An acceptor in a spherical valence band

The Luttinger parameters are γ₁ = 1 and γ₂ = γ₃ = 0.3. With spin-3/2 matrices J, in effective atomic units, H = 0.875p² − 0.3(p·J)² − 1/r. Enclose E, the lowest level with total angular momentum F = 3/2 and even parity, in the 3D continuum.

Bounds are rounded outwards (lower ones down, upper ones up), and each ε up to which W ≥ 0 is proved is rounded down. Gaps and percentages come from the printed numbers.

The bands' inverse masses are 0.4 and 1.6. The kinetic energy is ½p·Gp for a 12×12 matrix G, whose symmetric choice has eigenvalues −0.2 (×4), 1.3 (×6) and 2.5 (×2). The momenta commute, so 0.6iε_abc J_c can be added to G_ab for free, which makes them 0.4 (×10) and 4 (×2).

The kinetic energy is at least 0.2p², and the sector's lowest Coulomb level has n = 1, so E ≥ −1/(2·0.4·1²) ≥ −1.2500. From above, the trial function e^(−λr) with nℓ = 1s has ⟨H⟩ = 0.5λ² − λ, and λ = 1 gives E ≤ −0.5.

To prove E ≥ ε, show that H − ε has no negative eigenvalue. For a share t of the kinetic energy, write H − ε = [t(p² + λ²)/2 − 1/r] + W. The bracket is diagonal in the Sturmians, which are Coulomb functions with the common exponent λ and ⟨1/r⟩ = 1. Its entries are tλn − 1, with n = radial nodes + ℓ + 1, so only the first few are negative. W is a sum of squares ‖Xψ‖². Projecting each Xψ on a few Sturmians can only lower it, and leaves a finite matrix (Bazley–Fox).

Take t = 0.39, λ = 2 and ε = −0.7801, so that W = ½p·(G − 0.39)p + 0.0001. Drop the last term, which is positive. Let c₁ to c₁₀ be ψ's coefficients on (nℓ) = 1s, 2s, 3s, 3d, 4s, 4d, 5s, 5d, 6s, 6d. The bracket is nonnegative on all others, and on these it gives
  −0.22c₁² + 0.56c₂² + 1.34c₃² + 1.34c₄² + 2.12c₅² + 2.12c₆² + 2.9c₇² + 2.9c₈² + 3.68c₉² + 3.68c₁₀².
Projected on n ≤ 5, the term in p·(G − t)p adds
  0.5926(c₁ + (31√2/68)c₂ − (3√3/34)c₃ + 1.664c₄ − (4/17)c₅ + 0.9056c₆ − (5√5/34)c₇ + 0.6051c₈ − (5√6/68)c₉ + 0.2964c₁₀)²
  + 0.8343(c₂ + (25√6/93)c₃ − 0.2048c₄ − (8√2/31)c₅ + 1.405c₆ − (5√10/31)c₇ + 0.9386c₈ − (5√3/31)c₉ + 0.4598c₁₀)²
  + 0.9839(c₃ − (6√10/61)c₄ + (3√3/10)c₅ − 0.2286c₆ − (√15/5)c₇ + (6√210/61)c₈ − (3√2/10)c₉ + 0.6983c₁₀)²
  + 0.05901(c₄ + 0.3840c₆ − 0.06472c₈ − 0.03170c₁₀)²
  + 0.9150(c₅ − (12√5/61)c₆ − (√6/3)c₉ + (8√105/61)c₁₀)²
  + 0.06531(c₆ + 0.3997c₈ − 0.08256c₁₀)²
  + 0.05933(c₈ + (√6/4)c₁₀)²
  + 0.03459(c₁₀)².
The sum has the diagonal 0.373, 1.64, 2.70, 3.17, 3.44, 4.56, 3.77, 5.92, 4.55, 6.10. Eliminating c₁₀ down to c₁ gives the pivots 6.10, 4.21, 5.50, 3.31, 4.29, 2.79, 3.03, 1.89, 0.991, 0.015. With no negative pivots, E ≥ −0.7801.

Now every square is projected on n ≤ N + 1. The upper bound is Rayleigh–Ritz's on n ≤ N, with its own λ, and both are checked in interval arithmetic.
N | functions | λ | t | lower | upper | gap/binding | seconds, given λ
1 | 1 | 2 | 0.396 | −0.793 | −0.50 | 0.39 | 0.06
2 | 2 | 1.9 | 0.398 | −0.786 | −0.50 | 0.38 | 0.05
3 | 4 | 1.9 | 0.398 | −0.764 | −0.736 | 0.037 | 0.04
5 | 8 | 1.9 | 0.398 | −0.7561 | −0.7487 | 0.0098 | 0.05
7 | 12 | 1.9 | 0.39 | −0.7539 | −0.75064 | 0.0043 | 0.04
10 | 18 | 1.9 | 0.39 | −0.75246 | −0.75123 | 0.0016 | 0.04
14 | 26 | 1.9 | 0.39 | −0.75188 | −0.751411 | 6.2e-4 | 0.05
20 | 38 | 1.9 | 0.39 | −0.75162 | −0.751449 | 2.3e-4 | 0.06
28 | 54 | 1.9 | 0.39 | −0.751522 | −0.7514568 | 8.7e-5 | 0.08
40 | 78 | 1.9 | 0.39 | −0.751482 | −0.7514581 | 3.2e-5 | 0.1
56 | 110 | 1.9 | 0.39 | −0.7514672 | −0.7514583 | 1.2e-5 | 0.2
80 | 158 | 1.9 | 0.39 | −0.7514616 | −0.7514583 | 4.4e-6 | 0.4
The binding energy obeys 0.7514583 ≤ −E ≤ 0.7514616, and relative gaps use its lower end. The earlier lower bounds fall short of the best upper one by 66% (heaviest mass) and 3.8% (the worked projection).

At N = 56 and λ = 1.9, a small t leaves more Sturmians with tλn < 1, and a large t makes W ≥ 0 fail sooner:
t | 1/(tλ) | W ≥ 0 is proved up to ε = | lower
0.04 | 13.2 | −0.0722 | −0.75177
0.1 | 5.26 | −0.1805 | −0.751550
0.2 | 2.63 | −0.3610 | −0.751496
0.39 | 1.35 | −0.7040 | −0.7514672

The best Ritz function's moments (uncertified), with the first trial's in brackets, are ⟨1/r⟩ ≈ 1.50 (1.00), ⟨r⟩ ≈ 1.06 (1.50) and ⟨p²⟩ ≈ 3.07 (1.00). The weights of ℓ = 0 and 2 are 0.8393 and 0.1607.

Other levels, bounded the same way:
sector | level | lower | upper | level − E ≥ | ≤
F = 3/2, odd | 1 | −0.29003 | −0.29000 | 0.46142 | 0.46147
F = 5/2, odd | 1 | −0.18294 | −0.18291 | 0.56851 | 0.56856
F = 5/2, even | 1 | −0.12670 | −0.12669 | 0.62475 | 0.62478

Varying a factor on γ₂ and γ₃:
factor | binding at least | at most
0.3 | 0.51503 | 0.51505
0.6 | 0.56678 | 0.56680
0.9 | 0.68421 | 0.68425
1 | 0.75145 | 0.75147